6 repelling beads joined by 9 springs

Classical beads a to f move in three dimensions. Each of the springs ab, ad, ae, af, bc, bf, cd, cf, de has the energy r²/2, and each of the 15 pairs of beads adds 1/r², r being their distance. Springs can cross. Enclose the lowest energy E₀.

Bounds are rounded outwards (lower ones down, upper ones up), the best c down, and energies in other dimensions up. Gaps come from the printed bounds.

For any w > 0, 1/r² ≥ m(w) − wr²/2 with m = √(2w), and equality at w = 2/r⁴. Giving each pair a weight w leaves Σ m(w) plus a quadratic form in the positions, with the matrix Ω = L − L(w), where L is the springs' graph Laplacian and L(w) that of the weights. So Ω ⪰ 0 proves E₀ ≥ Σ m(w).

Equal weights. The degrees are 4, 3, 3, 3, 2, 3, and det(λ − L) = λ(λ − 3)(λ − 4)²(λ² − 7λ + 8). Its lowest nonzero root, 1.4384, must cover the eigenvalue 6w of L(w), so w = 0.2397 (rounded down) and E₀ ≥ 10.38.

Paths. There are 9, 6 pairs at graph distances D = 1, 2. Try w = c/D⁴. By Cauchy–Schwarz a pair's r² is at most D times the sum of r² along a shortest path, so it loads each spring there by c/D³, shared equally among such paths. The loads, divided by c, are
cd: 1 + (7/3)/8 = 1.2917
ae: 1 + 2/8 = 1.25
ab af: 1 + (11/6)/8 = 1.2292
ad: 1 + (4/3)/8 = 1.1667
de: 1 + 1/8 = 1.125
bc cf: 1 + (5/6)/8 = 1.1042
bf: 1
Loads up to 1 keep Ω ⪰ 0, so c ≈ 0.7742. The unrounded c gives m ≈ 1.2443, 0.3111 and E₀ ≥ 13.06. Testing Ω directly allows c = 0.8345, for 13.56.

Free weights. E is convex in the Gram matrix of the beads, so its minimum in 5 dimensions is easy to find, and its unrounded distances give the best w, here rounded down.
pairs | D | r | w | m
ab af | 1 | 1.293 | 0.716 | 1.19666
ad | 1 | 1.251 | 0.817 | 1.27828
ae | 1 | 1.270 | 0.768 | 1.23935
bc cf | 1 | 1.254 | 0.809 | 1.27201
bf | 1 | 1.152 | 1.13 | 1.50333
cd | 1 | 1.336 | 0.627 | 1.11982
de | 1 | 1.232 | 0.868 | 1.31757
ac | 2 | 1.598 | 0.306 | 0.78230
bd df | 2 | 1.913 | 0.149 | 0.54589
be ef | 2 | 2.447 | 0.0557 | 0.33377
ce | 2 | 2.396 | 0.0606 | 0.34814
Ω has the diagonal 0.677, 0.14, 0.388, 0.39, 0.192, 0.14, and exact elimination finds only the positive pivots 0.677, 0.02, 0.06, 0.004, 0.001. So E₀ ≥ 14.2854. Weights of 14 digits (<0.01 s) give 14.293512, and with the best of 150 descents in 3D,
14.293512 ≤ E₀ ≤ 14.293513.

Relative to the upper bound, the gap is 27% with equal weights, 8.6% with paths, 5.1% with the best c and under 0.0001% with free weights. The relaxed optimum spans 3 dimensions (numerically), with Σx² = 4.74, 1.57, 0.664 along its principal axes. The best energies found in 1D (19.2078) and in 2D (14.8542) obey the same bound.